Ground-state energy in 10 dimensions of jellium with the inverse-cube repulsion 1/r³

Identical classical particles lie in 10 dimensions at mean density 1, with the pair energy v(r) = 1/r³. A uniform neutralizing background removes the k = 0 Fourier component. Bound e₀, the infimum of the energy per particle e over all periodic configurations, with any cell and any number of particles in it.

Bounds are rounded outwards (lower ones down, upper ones up). Gaps come from the printed bounds.

The potential is a mixture of Gaussians, v = ∫ exp(−τr²) dμ with dμ = τ^(1/2) dτ/Γ(3/2). Each is positive and has a positive transform, so it contributes at least the larger of 0 and [(π/τ)⁵ − 1]/2, before the background is subtracted. So split v at τ = π into the narrow part s = Γ(3/2, πr²)/(Γ(3/2) r³) and the wide part w, with ŵ(k) = ∫₀^π (π/τ)⁵ exp(−π²k²/τ) dμ. Poisson summation gives
e = b + ½ Σ n s(r) + ½ Σ m ŵ(k),
where n is the mean number of partners at distance r, m ≥ 0 is the Bragg intensity at |k| > 0 (1 for each reciprocal vector of a lattice), and transforms use exp(−2πik·x). Both sums are nonnegative, as in Onsager's argument, so e₀ ≥ b = [−ŝ(0) − w(0)]/2 ≈ (−1.7952 − 4.18879)/2, which rounds down to −2.99200.

Crystals, with both sums taken over all shells and their tails bounded:
crystal | first two r (n) | ½ Σ n s | first two k (m) | ½ Σ m ŵ | e, at most
D₁₀⁺ | 1.414 (180), 1.581 (512) | 0.26879 | 1.414 (180), 1.581 (512) | 0.36665 | −2.3565
D₁₀* | 1.072 (20), 1.516 (180) | 0.6432 | 1.32 (180), 1.866 (3380) | 0.7157 | −1.6331
A₁₀* | 1.075 (22), 1.442 (110) | 0.7024 | 1.254 (110), 1.774 (1980) | 0.8763 | −1.4133
D₁₀ | 1.32 (180), 1.866 (3380) | 0.49053 | 1.072 (20), 1.516 (180) | 1.09755 | −1.4039
A₁₀ | 1.254 (110), 1.774 (1980) | 0.5791 | 1.075 (22), 1.442 (110) | 1.1940 | −1.2189
ℤ¹⁰ | 1 (20), 1.414 (180) | 1.1972 | 1 (20), 1.414 (180) | 2.2166 | 0.4218

The sums can't both be small. For any radial Schwartz function g, Σ n g(r) − Σ m ĝ(k) = ĝ(0) − g(0), so g ≤ s and ĝ ≥ −ŵ give Cohn and Kumar's bound e₀ ≥ b + [ĝ(0) − g(0)]/2. One shell, the same in r and k, satisfies this identity for every cubic in x = πr² times e⁻ˣ if 2x² − 21x + 42 = 0 and n = m = eˣ/((2/5)x − 1). The larger root is x = 7.812, so r = 1.5769 and n = 1162. A cubic can thus gain at most (1162/2)(0.0003454 + 0.0004512), which rounds up to 0.463. With x = πr² and y = πk², the transform takes x, x², x³ times e⁻ˣ to 5 − y, 30 − 12y + y², 210 − 126y + 21y² − y³ times e⁻ʸ. So
g = (−0.641 + 0.00158x + 0.0842x² − 0.00768x³) e⁻ˣ has
ĝ = (0.2801 − 0.0443y − 0.07708y² + 0.00768y³) e⁻ʸ.
Interval arithmetic proves both inequalities for this pair, which gains 0.46055: e₀ ≥ −2.54.

Optimized polynomials, verified in the same way. Gaps are relative to the correlation energy, 2.357, by which the upper bound undercuts the 0 of uncorrelated particles. The shells (uncertified) are the first with a weight over 0.001 in the relaxed optimum, the cheapest n, m ≥ 0 that obey Poisson's formula to that degree. No configuration need have them.
degree | r (n) | k (m) | lower bound | gap | seconds
3 | 1.577 (1162) | 1.577 (1162) | −2.530 | 7.4% | 0.06
7 | 1.521 (723), 2.152 (1.64×10⁴) | 1.521 (723), 2.152 (1.64×10⁴) | −2.4465 | 3.8% | 0.08
11 | 1.509 (649), 2.086 (10338) | 1.509 (649), 2.086 (10338) | −2.4289 | 3.1% | 0.1
19 | 1.505 (626), 2.062 (8640) | 1.505 (626), 2.062 (8640) | −2.4234 | 2.8% | 0.1
31 | 1.505 (624), 2.06 (8465) | 1.505 (624), 2.06 (8465) | −2.4229 | 2.8% | 0.2
So −2.4229 ≤ e₀ ≤ −2.3565.

On the D₁₀⁺ crystal, the slack n (s − g)/2 or m (ŵ + ĝ)/2 of the last g is shared as 29.3% at r = 1.414, 13.2% at r = 1.581, 2.0% at r = 2, 35.0% at k = 1.414, 14.9% at k = 1.581, 2.1% at k = 2 and 3.5% farther out.